28 strictly correlated electrons in a super-Gaussian dot with a dome-shaped core

In the continuous plane, 28 electrons have a density ρ that is the sum of a part ∝ (1 − r²/4)² for r < 2, holding 0.5, and a part ∝ exp(−r³/8), holding 27.5. Pairs at distance d repel with w = 1/d − 1/√(d² + 4). V is the least mean repulsion of any plan, a joint distribution of the 28 positions with density ρ.

Bounds on V are rounded outwards (lower ones down, upper ones up), and percentages come from the printed numbers unless stated otherwise.

A first bound uses only ∫r²ρ ≈ 0.5·1 + 27.5·2.64 = 73.1. As Σ_{i<j} d² = 28Σ|r_i|² − |Σr_i|², the mean d² of the 378 pairs is at most (2/27)·73.1 ≈ 5.41, and since w is falling and convex in d², V is at least 378 times w at that d²: V ≥ 39.2.

Upper bounds. The mean number N(r) within r is 1, 2, … at r = 0.354, 0.503, 0.618, 0.716, 0.804, 0.885, 0.961, 1.03, 1.10, 1.17, 1.24, 1.30, 1.37, 1.43, 1.50, 1.56, 1.63, 1.70, 1.77, 1.85, 1.93, 2.02, 2.11, 2.22, 2.35, 2.51, 2.75. Cut ρ into 2800 thin annuli of equal weight, deal them into 100 equally likely configurations, optimize each one's angles and rotate it at random. Placing electrons at N(r) = t, 1 + t, 2 + t, … for 0 < t < 1 gives V ≤ 96.573, the zigzag t, 2 − t, 2 + t, 4 − t, 4 + t, … gives 96.487, and annealing the deal gives 96.159 (35 s).

Lower bounds. Suppose w ≥ g = u(r) + u(r′) + Σ_{l≤L} K_l(r, r′) cos lθ at all radii and mutual angles θ, where each kernel K_l is positive semidefinite. Summed over all pairs and self-pairs, its term is a sum of squared multipole moments, which average at least those of ρ (zero for l > 0). So V ≥ 27∫ρu + ½∬ρρK₀ − ½Σ∫ρK_l(r, r). A semidefinite program finds g in 22 radial splines, and interval arithmetic checks it everywhere, lowering it slightly where needed. Gaps to the best plan are relative to its repulsion:
L | unknowns | V ≥ | gap | time | g at r = r′ = 1.4
0 | 253 | 36.120 | 62% | 6 s | 0.0665
1 | 506 | 62.452 | 35% | 12 s | 0.1496 + 0.1527 cos θ
2 | 759 | 77.684 | 19% | 9 s | 0.2238 + 0.2705 cos θ + 0.1133 cos 2θ
3 | 1012 | 86.121 | 10% | 9 s | 0.2809 + 0.3559 cos θ + 0.1832 cos 2θ + 0.0730 cos 3θ
4 | 1265 | 90.778 | 5.6% | 13 s | 0.3261 + 0.4296 cos θ + 0.2463 cos 2θ + 0.1251 cos 3θ + 0.0489 cos 4θ
6 | 1771 | 94.745 | 1.5% | 24 s | 0.3857 + 0.5280 cos θ + 0.3300 cos 2θ + 0.1956 cos 3θ + 0.1086 cos 4θ + 0.0538 cos 5θ + 0.0197 cos 6θ
8 | 2277 | 95.786 | 0.39% | 42 s | 0.4177 + 0.5830 cos θ + 0.3772 cos 2θ + 0.2369 cos 3θ + 0.1437 cos 4θ + 0.0825 cos 5θ + 0.0434 cos 6θ + 0.0195 cos 7θ + 0.0066 cos 8θ
12 | 3289 | 95.989 | 0.18% | 95 s | 0.4313 + 0.6069 cos θ + 0.3989 cos 2θ + 0.2562 cos 3θ + 0.1606 cos 4θ + 0.0971 cos 5θ + 0.0555 cos 6θ + 0.0294 cos 7θ + 0.0139 cos 8θ + 0.0055 cos 9θ + 0.0017 cos 10θ + 0.0003 cos 11θ + 0.0001 cos 12θ

So 95.989 ≤ V ≤ 96.159. What follows is uncertified. In the best plan, multipole fluctuations account for 4% of the unrounded gap (l = 1), 3% (l = 2), 2% (l = 3), 3% (l = 4) and 3% (l = 6). The rest is any other l, w − g on the plan's pairs, and discretization.

The bound's derivative approximates the Kantorovich potential v = δV/δρ; a trap −v would balance the repulsion. The last three columns are averages over the best plan, for an electron at r and for the count within r:
r | N(r) | ρ | v − v(3.2) | outward force | distance to nearest neighbour | count's variance
0.16 | 0.20 | 2.5 | 10.5 | 0.76 | 0.65 | 0.2
0.27 | 0.58 | 2.5 | 10.4 | 1.2 | 0.65 | 0.2
0.68 | 3.62 | 2.4 | 9.59 | 2.8 | 0.68 | 0.3
0.93 | 6.59 | 2.3 | 8.72 | 4.0 | 0.67 | 0.3
1.1 | 8.96 | 2.1 | 8.00 | 4.6 | 0.68 | 0.9
1.3 | 11.97 | 1.9 | 7.03 | 5.1 | 0.70 | 0.2
1.5 | 15.05 | 1.6 | 5.99 | 5.3 | 0.74 | 1.1
1.7 | 17.99 | 1.3 | 4.92 | 5.3 | 0.75 | 0.8
2 | 21.82 | 0.89 | 3.41 | 4.7 | 0.85 | 0.3
2.3 | 24.65 | 0.53 | 2.17 | 3.6 | 1.0 | 0.6
2.9 | 27.39 | 0.11 | 0.514 | 2.0 | 1.4 | 0.3
3.2 | 27.80 | 0.040 | 0 | 1.5 | 1.5 | 0.2

How closely the rounded series for g follow w at r = r′ = 1.4 (rounded and not yet lowered, they can slightly exceed it):
θ | w | L = 1 | L = 2 | L = 4 | L = 12
15° | 2.2443 | 0.2971 | 0.5832 | 1.0673 | 1.6293
30° | 0.9098 | 0.2818 | 0.5147 | 0.7968 | 0.9052
45° | 0.4925 | 0.2576 | 0.4151 | 0.4925 | 0.4883
60° | 0.3047 | 0.2260 | 0.3024 | 0.2682 | 0.3045
75° | 0.2061 | 0.1891 | 0.1957 | 0.1600 | 0.2057
90° | 0.1497 | 0.1496 | 0.1105 | 0.1287 | 0.1498
105° | 0.1156 | 0.1101 | 0.0557 | 0.1145 | 0.1154
120° | 0.0943 | 0.0733 | 0.0319 | 0.0888 | 0.0942
150° | 0.0725 | 0.0174 | 0.0462 | 0.0528 | 0.0727
180° | 0.0665 | −0.0031 | 0.0666 | 0.0666 | 0.0666

Each program's dual is a relaxed pair distribution. In any plan 28 + 2⟨Σ_{i<j} cos lθ⟩ is a mean square, but these distributions need to keep it nonnegative only for l ≤ L:
l | L = 1 | L = 2 | L = 4 | L = 12 | plan
1 | 0.1 | 0.2 | 0.2 | 0.1 | 0.1
2 | −720 | 0.7 | 0.4 | 1.6 | 1.7
3 | 108 | −704 | 3 | 1.1 | 1.1
4 | 757 | 124 | 2.7 | 1.0 | 3
5 | −101 | 82 | −626 | 11 | 9
6 | −670 | 713 | 156 | 7 | 5